Casimir bounds for Cr₁₁ as an 11-site fragment of the face-centred cubic lattice

All 11 sites are Cr³⁺ (s = 3/2). H = Σ J Sᵢ·Sⱼ over 18 bonds (model values, cm⁻¹):
J = 6 on 1–2, 1–3, 1–7, 1–8, 1–9, 2–4, 2–7, 2–9, 3–4, 3–8, 3–9, 4–9, 5–10, 6–11, 7–9, 7–10, 8–9, 8–11
Bound E₀, the lowest of its 4,194,304 energies, by splitting H into solvable pieces.

Bounds are rounded outwards (lower ones down, upper ones up). Gaps, the slack and its shares come from the printed numbers.

If H is a sum of pieces, E₀ is at least the sum of their lowest eigenvalues. S(A) sums the spins on the sites A, so S(A)² = Σ s(s+1) + 2Σ Sᵢ·Sⱼ. Two such spins of sizes a and b, coupled to c (written a ⊗ b → c), have S(A)·S(B) = [c(c+1) − a(a+1) − b(b+1)]/2. Images are under (2 3)(5 6)(7 8)(10 11).

Minimizing each bond, E₀ ≥ −18×6×(3/2)×(3/2 + 1) = −405. That would need S₉·S(1,2,3,4,7,8) = −6×3.75 = −22.5, below its minimum −15.

A star is a site with some of its neighbours. A linear program shares the couplings among stars:
  3 S₉·S(1,2,3,4,7,8) ≥ −3×(3/2)×(9 + 1) = −45
  3 S₁·S(2,3,7,8,9) ≥ −3×(3/2)×(15/2 + 1) = −38.25
  3 S₂·S(1,4,7,9) ≥ −3×(3/2)×(6 + 1) = −31.5; likewise S₃·S(1,4,8,9)
  3 S₄·S(2,3,9) ≥ −3×(3/2)×(9/2 + 1) = −24.75
  3 S₇·S(1,2,9) ≥ −3×(3/2)×(9/2 + 1) = −24.75; likewise S₈·S(1,3,9)
  6 S₁₀·S(5,7) ≥ −6×(3/2)×(3 + 1) = −36; likewise S₁₁·S(6,8)
Pairs in several pieces get their full J: 2×3 = 6 on 1–2, 1–7, 1–9, 2–4, 2–7, 2–9, 4–9, 7–9 (and pairs equivalent by symmetry). So E₀ ≥ −45 − 38.25 − 2×31.5 − 24.75 − 2×24.75 − 2×36 = −292.5. No weights do better: ⟨Sᵢ·Sⱼ⟩ = −2.625 on 1–2, 1–3, 1–7, 1–8; −2.25 on 1–9, 2–4, 2–9, 3–4, 3–9, 7–9, 7–10, 8–9, 8–11; −3.375 on 2–7, 3–8; −3.75 on 4–9, 5–10, 6–11 obeys all such inequalities at this energy. But it makes S(1,2,7,9)² = 15 + 2×(−2×2.625 − 3×2.25 − 3.375) = −15.75, below its minimum 0.

Adding triangles and tetrahedra:
  1.5 S(1,2,7,9)² ≥ 0; likewise S(1,3,8,9)²
  1.5 S(1,2,7)² ≥ 1.5×(1/2)×(3/2) = 1.125; likewise S(1,3,8)²
  1.5 S(2,4,9)² ≥ 1.5×(1/2)×(3/2) = 1.125; likewise S(3,4,9)²
  3 S₄·S(2,3) ≥ −3×(3/2)×(3 + 1) = −18
  3 S₉·S(7,8) ≥ −3×(3/2)×(3 + 1) = −18
  6 S₁₀·S(5,7) ≥ −6×(3/2)×(3 + 1) = −36; likewise S₁₁·S(6,8)
Pairs in several pieces get their full J: 2×3 = 6 on 1–2, 1–7, 1–9, 2–4, 2–7, 2–9, 4–9, 7–9 (and pairs equivalent by symmetry). Subtract the squares' s(s+1) terms, 30×3.75 = 112.5. So E₀ ≥ 2×1.125 + 2×1.125 − 18 − 18 − 2×36 − 112.5 = −216. Bicliques such as S(1,9)·S(2,3,7,8) gain nothing.

S(A)², S(B)² and S(A)·S(B) commute, so mixed pieces are solvable too, bonded or not:
  6 S₂·S(1,4,7,9) + 1.5 S(1,4,7,9)² is least at 3/2 ⊗ 3 → 3/2: 6×(−6) + 1.5×12 = −18 [2 images]
  −3 S₄·S(1,7,8,9) + 1.5 S(1,7,8,9)² is least at 3/2 ⊗ 1 → 5/2: −3×1.5 + 1.5×2 = −1.5
  −3 S₁·S(4,9) + 1.5 S(4,9)² is least at 3/2 ⊗ 1 → 5/2: −3×1.5 + 1.5×2 = −1.5
  6 S₁₀·S(5,7) ≥ −6×(3/2)×(3 + 1) = −36; likewise S₁₁·S(6,8)
  −3 S₇·S₈ ≥ −3×(3/2)×(3/2) = −6.75
Pairs in several pieces get their full J: 2×3 − 2×3 = 0 on 1–4; 2×3 = 6 on 1–7, 7–9; 3×3 − 3 = 6 on 1–9, 4–9; 3 − 3 = 0 on 4–7, 7–8 (and pairs equivalent by symmetry). Subtract the squares' s(s+1) terms, 21×3.75 = 78.75. So E₀ ≥ −2×18 − 1.5 − 1.5 − 2×36 − 6.75 − 78.75 = −196.5.

Any state's mean energy bounds E₀ from above. A collinear state with 2, 3, 5, 6, 7, 8 down frustrates 1–9, 2–7, 3–8, 4–9 and gives −14×13.5 + 4×13.5 = −135. In a coupled state Sᵢ acts as gᵢS(A) (projection theorem), with g = 1 at first. Joining A to B adds the energy K times the product S(A)·S(B), where K = Σ J gᵢgⱼ over the bonds between them:
  Align S(1,9) to 3: g = 1/2, inner bonds 6×2.25 = 13.5.
  Align S(2,3) to 3: g = 1/2.
  Align S(6,8) to 3: g = 1/2.
  S(6,8) with S₁₁, 3 ⊗ 3/2 → 3/2: product (3.75 − 12 − 3.75)/2 = −6, K = 2×6×(1/2) = 6, energy −36; g scales by (12 − 6)/3.75 = 8/5 and −3/5.
  S(2,3) with S₄, 3 ⊗ 3/2 → 3/2: product (3.75 − 12 − 3.75)/2 = −6, K = 2×6×(1/2) = 6, energy −36; g scales by (12 − 6)/3.75 = 8/5 and −3/5.
  S(1,9) with S(2,3,4), 3 ⊗ 3/2 → 3/2: product (3.75 − 12 − 3.75)/2 = −6, K = 4×6×(1/2)×(4/5) + 6×(−3/5)×(1/2) = 7.8, energy −46.8; g scales by (12 − 6)/3.75 = 8/5 and −3/5.
  S(6,8,11) with S₇, 3/2 ⊗ 3/2 → 3: product (12 − 3.75 − 3.75)/2 = 2.25, K = 0, energy 0; g scales by 1/2 and 1/2.
  S(1,2,3,4,9) with S(6,7,8,11), 3/2 ⊗ 3 → 3/2: product (3.75 − 3.75 − 12)/2 = −6, K = 2×6×(1/2)×(4/5) + 2×6×(2/5)×(4/5) + 6×(−12/25)×(1/2) + 6×(−12/25)×(2/5) = 6.048, energy −36.288; g scales by (3.75 − 6)/3.75 = −3/5 and 8/5.
  S(1,2,3,4,6,7,8,9,11) with S₅, 3/2 ⊗ 3/2 → 3: product (12 − 3.75 − 3.75)/2 = 2.25, K = 0, energy 0; g scales by 1/2 and 1/2.
  S(1…9,11) with S₁₀, 3 ⊗ 3/2 → 3/2: product (3.75 − 12 − 3.75)/2 = −6, K = 6×(1/2) + 6×(2/5) = 5.4, energy −32.4.
So E₀ ≤ 13.5 − 2×36 − 46.8 − 36.288 − 32.4 = −173.988, with S = 3/2.

method | certified E₀ | relative gap to −182.27
18 bonds | ≥ −405.00 | 122%
+ 133 stars | ≥ −292.50 | 60%
+ 12 triangles and tetrahedra | ≥ −216.00 | 19%
+ 25 bicliques | ≥ −216.00 | 19%
7 pieces as above | ≥ −196.50 | 7.8%
best mixed pieces found on pairs, ≤ 6 connected sites, stars or bicliques (0.2 s) | ≥ −194.59 | 6.8%
SDP, ⟨O†O⟩ ≥ 0 for O linear in the spins (31 moments, <0.1 s) | ≥ −235.90 | 29%
SDP, O quadratic (827 moments, 0.5 s) | ≥ −185.05 | 1.5%
collinear | ≤ −135.00 | 26%
coupled | ≤ −173.98 | 4.5%
matrix-product state (80 multiplets kept, S = 3/2, 1 s) | ≤ −182.27 | 0

Uncertified ⟨Sᵢ·Sⱼ⟩, averaged over images, in the matrix-product state (coupled state in brackets): −2.66 (−2.40) on 1–2, −1.12 (−2.16) on 1–7, 1.25 (2.25) on 1–9, −2.74 (−3.00) on 2–4, −0.01 (1.30) on 2–7, −0.46 (−2.40) on 2–9, −0.62 (1.80) on 4–9, −3.17 (−3.00) on 5–10, −2.71 (−2.16) on 7–9, −2.64 (−2.70) on 7–10. The last split's slack, −182.27 + 196.5 = 14.23, divides among its pieces by how far their means in that state (from unrounded correlations) exceed their minima:
piece | mean | minimum | share with images
6 S₂·S(1,4,7,9) + 1.5 S(1,4,7,9)² | −15.56 | −18 | 34%
−3 S₄·S(1,7,8,9) + 1.5 S(1,7,8,9)² | 2.0 | −1.5 | 25%
−3 S₁·S(4,9) + 1.5 S(4,9)² | 1.07 | −1.5 | 18%
6 S₁₀·S(5,7) | −34.87 | −36 | 16%
−3 S₇·S₈ | −5.74 | −6.75 | 7%